The saturation field of the spin-(½, 5/2) Heisenberg bond-alternating chain with single-ion anisotropy

Each cell n ∈ ℤ has spins aₙ and bₙ of lengths ½ and 5/2 (ħ = 1), and

H = H₀ − h Sᶻ_total, with H₀ = Σₙ [aₙ·bₙ + 2 bₙ·aₙ₊₁ + (bᶻₙ)²].

Bracket h_sat, the least h at which the polarized state is a ground state.

Upper bounds are rounded up.

The polarized state has ⟨H₀⟩ = 5/4 + 2 × 5/4 + 25/4 = 10 per cell. A magnon (one spin lowered by a step) of momentum k costs an eigenvalue of h + T, where the Hermitian matrix T has

T_aa = −7.5, T_bb = −5.5, T_ab = √5 (0.5 + e^(−ik)).

With u = cos k, det(h + T) = h² − 13h − 5u + 35. This is (h − 3)(h − 10) at k = 0 and (h − 8)(h − 5) at k = π. Over all k, the largest root in h occurs at k = 0. Below it a magnon lowers the energy, so h_sat ≥ h₁ = 10, where det(h + T) = −5(u − 1).

For each spin let ν = s − Sᶻ and β = S⁺/√(2s). Then, summing the quadratic form over sites, H = const + β†(h + T)β + V, with

V = Σₙ [ν(aₙ)ν(bₙ) + 2 ν(bₙ)ν(aₙ₊₁) + (h − 0.5) ν(bₙ)(ν(bₙ) − 1)/5].

At h = 10, with |A|² = A†A, β†(h + T)β = Σₙ [(1/30) |5a⁺ₙ + 3b⁺ₙ|² + (1/15) |3b⁺ₙ + 5a⁺ₙ₊₁|²]. Every part is nonnegative at h₁, so h_sat = h₁ exactly.

For comparison, H is the sum of the translates of

K = a₂·b₂ + 2 b₁·a₂ + (1/2) [(bᶻ₁)² + (bᶻ₂)²] − h[aᶻ₂ + (1/2) (bᶻ₁ + bᶻ₂)],

whose polarized state lies below all its states with 1, 2, 3 and 4 magnons beyond h ≈ 10.2983, 8.209, 6.980 and 5.989 respectively (no larger number needs more than the highest of these), so h_sat ≤ 10.299. Adding to K the best terms that cancel between translates gives 10.00001.

With coupling g on (bᶻₙ)², the cluster b₁…b₃ confirms each h₁ as h_sat to 0.00001:

g | h₁ | reached at
−1 | (5 + √145)/2 ≈ 8.5208 | k = 0
0.25 | (10 + √70)/2 ≈ 9.1833 | k = 0
0.5 | (11 + √61)/2 ≈ 9.4051 | k = 0
1.5 | (15 + 3√5)/2 ≈ 10.8541 | k = 0
2 | 12 | k = 0
3 | 15 | k = 0